Anderson's cluster bound for the three-state quantum Potts model on the infinite diamond lattice

Each site is bonded to its four nearest neighbours. Each site has one of three colours. A bond with equal colours has energy J, and each change of one site's colour has amplitude −h. Enclose the ground-state energy per site, e₀, for
  J = −3; h = 4

Bounds are rounded outwards (lower ones down, upper ones up). Percentages come from the rounded numbers as printed.

The lattice contains a star with four arms, with bonds 1–2, 1–3, 1–4, 1–5. Let K be the same model on this cluster, with J = −3; h = 4 on site 1 and 1 elsewhere. Its couplings total ΣJ = −12, Σh = 8, which is what H has for 2 sites, counting half of each bond at a site. The lattice's symmetries reach every site and every bond, so all copies of K add up to a multiple of H. Hence e₀ is at least K's lowest level divided by that number of sites.

No off-diagonal element is positive, so by Perron–Frobenius some ground state is nonnegative and has every symmetry. Up to the site permutations (2 3 4 5) and (2 3), and renaming the colours, the amplitudes (with their weights) are ψ₁ on AAAAA (3), ψ₂ on AAAAB (24), ψ₃ on AAABB (36), ψ₄ on AAABC (36), ψ₅ on AABBB (24), ψ₆ on AABBC (72), ψ₇ on ABBBB (6), ψ₈ on ABBBC (24), ψ₉ on ABBCC (18). The weight w counts the configurations that share an amplitude. K is symmetric for the squared norm Σ wψ², and ⟨K⟩ = Σ wψ(Kψ)/Σ wψ². On the amplitudes, K acts as
  (Kψ)₁ = −12ψ₁ − 8ψ₂ − 8ψ₇
  (Kψ)₂ = −ψ₁ − 10ψ₂ − 3ψ₃ − 3ψ₄ − 4ψ₅ − 4ψ₈
  (Kψ)₃ = −2ψ₂ − 10ψ₃ − 2ψ₄ − 2ψ₅ − 2ψ₆ − 4ψ₉
  (Kψ)₄ = −2ψ₂ − 2ψ₃ − 6ψ₄ − 12ψ₆
  (Kψ)₅ = −4ψ₂ − 3ψ₃ − 3ψ₅ − 3ψ₆ − ψ₇ − 5ψ₈
  (Kψ)₆ = −ψ₃ − 6ψ₄ − ψ₅ − 9ψ₆ − ψ₈ − ψ₉
  (Kψ)₇ = −4ψ₁ − 4ψ₅ − 4ψ₇ − 4ψ₈
  (Kψ)₈ = −4ψ₂ − 5ψ₅ − 3ψ₆ − ψ₇ − 3ψ₉
  (Kψ)₉ = −8ψ₃ − 4ψ₆ − 4ψ₈
For any positive ψ, the lowest level is a weighted average of the entry-by-entry ratios Kψ/ψ, as the overlap of ψ with that nonnegative ground state shows. So the least ratio is a lower bound (Barta). ψ = (91, 59, 44, 42, 38, 34, 39, 32, 30) gives Kψ = (−1876, −1219, −906, −866, −783, −702, −800, −657, −616), so e₀ ≥ (−1219/59)/2 = −1219/118 ≥ −10.3306.

For an upper bound, give every site the unnormalized amplitudes (1, 1, 1). Two colours agree with probability 1/3, and the operator that sums all changes of a site's colour has the mean 2. With 2 bonds per site, e₀ ≤ −6·(1/3) − 4·2 = −10.

Hence −10.3306 ≤ e₀ ≤ −10, a gap of 4.1% of the trial energy's depth below the spectrum's mean (at −2).